The best shape of cluster for the ionic Hubbard model on the Lieb ladder at n = 1

Spin-½ electrons move on an infinite one-dimensional lattice with sites A, B, C, D and E in each cell. Each cell's bonds, with the far end's cell offset in brackets, are of two types:
  α: A–C, B–D, C–A(1), D–B(1)
  β: A–E, B–E
Coordination numbers are 3 for A and B, and 2 for C, D and E.

  H = −Σ_bonds t T_ij + Σ_sites [(U/2) q_i² + ε q_i],

with T_ij = Σ_σ (c†_iσ c_jσ + h.c.) and q_i = n_i − 1. Here t = 1 and U = 10; ε = 1 on A and B; ε = −1 on C, D and E. There is n = 1 electron per site, and e is the ground-state energy per site.

Which of these clusters of five sites gives the highest lower bound on e? Sites are named by position, so B1 is site B of cell 1.
  (a) A0 C0 E0 A1 C1
  (b) A0 C0 A1 C1 E1
  (c) A0 C0 E0 A1 E1
  (d) A0 B0 C0 E0 A1
  (e) C0 A1 B1 C1 E1
  (f) A0 B0 C0 D0 E0

Bounds are rounded outwards (lower ones down, upper ones up). Gaps come from the printed numbers.

Averaging a ground state over the lattice's symmetries keeps its energy and gives equivalent terms equal means. The equivalent sites are A ~ B and C ~ D. So if a cluster operator h has the same total coefficient, for each type of term, as one cell of H − μ Σ q_i, then 5e = ⟨h⟩, which is at least the lowest level λ of h over all sectors of particle number and Sᶻ. Each bound has its own best μ, and a cluster's means refer to a mixture of the lowest states of h with the right density. A cell has four α bonds and two β bonds, so with the sites numbered as listed, equal weights are:
cluster | bonds | shape | weight of a bond (α, β) | of a site (A, C, E)
(a) | α 12 24 45, β 13 | path | 4/3, 2 | 1, 1, 1
(b) | α 12 23 34, β 35 | tree | 4/3, 2 | 1, 1, 1
(c) | α 12 24, β 13 45 | path | 2, 1 | 1, 2, 1/2
(d) | α 13 35, β 14 24 | path | 2, 1 | 2/3, 2, 1
(e) | α 12 24, β 25 35 | tree | 2, 1 | 1, 1, 1
(f) | α 13 24, β 15 25 | path | 2, 1 | 1, 1, 1

Upper bounds come from trial states. Uncorrelated sites, filled at random so as to minimize just the on-site terms, have energy 0. A Hartree–Fock state (local spins up to 0.48, a net spin of 0.10 per site) gives e ≤ −0.2447. Matrix-product states of bond dimension 16, 40 and 100 give e ≤ −0.3004, −0.3044 and −0.3049, the last with Sᶻ = 1/2 per cell. A gap is the distance from a lower bound to −0.3049, relative to the energy 0.3049 gained over the uncorrelated sites.

Each bound is at its best μ. N lists the particle numbers in one optimal mixture, with uncertified probabilities.
cluster | equal weights | optimized weights | gap | N | seconds
(a) | −0.5405 | −0.4619 | 51% | 4 (0.01), 5 (0.98), 6 (0.01) | 0.1
(b) | −0.5185 | −0.3738 | 23% | 4 (0.03), 5 (0.94), 6 (0.03) | 0.1
(c) | −0.4459 | −0.4459 | 46% | 5 | <0.1
(d) | −0.4692 | −0.4217 | 38% | 4 (0.05), 5 (0.95) | 0.1
(e) | −0.5330 | −0.3904 | 28% | 4 (0.04), 5 (0.92), 6 (0.04) | <0.1
(f) | −0.6256 | −0.6256 | 105% | 5 | <0.1

Cluster (b) is best after optimization, while with equal weights (c) is best. Reweighting helps (b) most, by 0.1447.

The weights of (e), at μ = 1.24, round to
  h = −4(T_12 + T_24)/2 − 1.69 T_25 − 0.31 T_35 + 10.05 q_2² − 0.05 q_3² + 10(q_1² + q_4²)/2 + 5 q_5² − 0.49 q_2 + 0.01 q_3 − 4.48(q_1 + q_4)/2 − 2.24 q_5.
With 0, 1, 2, … electrons the lowest levels are about 32.20, 19.62, 10.83, 4.05, −1.949, −1.952, −1.951, −0.04, 2.34, 6.91, 17.80. The proved minimum gives e ≥ −1.9521/5 ≥ −0.3905. A separate certificate, not shown, has less rounded coefficients, and its own minimum over all particle numbers gives −0.3904.

For (b), at μ = 0.53, h is the sum over rows of the coefficient times the average of the operators.
operators | equal share | mean at equal shares (uncertified) | optimized coefficient, rounded
T_ij on α bonds, total −4:
  T_12 | 1/3 | 0.94 | −0.65
  T_23 | 1/3 | 0.38 | −2.05
  T_34 | 1/3 | 0.46 | −1.3
q_i² on A and B, total 10:
  q_1² | 1/2 | 0.06 | −0.11
  q_3² | 1/2 | 0.15 | 10.11
q_i² on C and D, total 10:
  q_2² | 1/2 | 0.09 | 8.89
  q_4² | 1/2 | 0.03 | 1.11
q_i on A and B, total 0.94:
  q_1 | 1/2 | −0.02 | 0.01
  q_3 | 1/2 | −0.05 | 0.93
q_i on C and D, total −3.06:
  q_2 | 1/2 | 0.03 | −2.32
  q_4 | 1/2 | 0.01 | −0.74
The terms that leave no choice add −2 T_35 + 5 q_5² − 1.53 q_5.
The levels are about 28.65, 15.89, 6.08, 0.02, −1.861, −1.869, −1.869, −1.44, 1.98, 8.99, 21.35. The proved minimum gives e ≥ −1.8693/5 ≥ −0.3739. A separate certificate with less rounded coefficients gives −0.3738. Equal weights let ⟨T_12⟩ exceed ⟨T_23⟩ by 0.56, and the optimum brings both to about 0.52.

The gap 0.0689 of (b) splits among the terms of H by the difference of their uncertified means:
term | coefficient per site | mean in the bound | in the best trial state | part of the gap
T_ij on α bonds | −0.8 | 0.5184 | 0.4857 | 0.0262
T_ij on β bonds | −0.4 | 0.7615 | 0.4888 | 0.1091
q_i² on A and B | 2 | 0.1027 | 0.0737 | −0.0580
q_i² on C and D | 2 | 0.0525 | 0.0506 | −0.0038
q_i² on E | 1 | 0.0576 | 0.0509 | −0.0067
q_i on A and B | 0.4 | −0.0280 | −0.0255 | 0.0010
q_i on C and D | −0.4 | 0.0199 | 0.0169 | 0.0012
q_i on E | −0.2 | 0.0161 | 0.0170 | −0.0002
These approximate parts add up to 0.0688.

Two shapes can share H, each adding its own λ. Pairing (b) with (e) gives −0.3561, with (d) −0.3613 and with (f) −0.3618, and pairing it with (a) or (c) gains nothing at this precision.

Result: −0.3561 ≤ e ≤ −0.3049, a gap of 17%. The lower bound comes from pairing (b) with (e), by a separate certificate that is not shown. The best mean-field energy found, −0.2447, is too high by 0.0602 to 0.1114.

With U tripled, the optimized bounds become (a) −0.1582, (b) −0.1243, (c) −0.1526, (d) −0.1421, (e) −0.1329 and (f) −0.2268, so the lead is unchanged.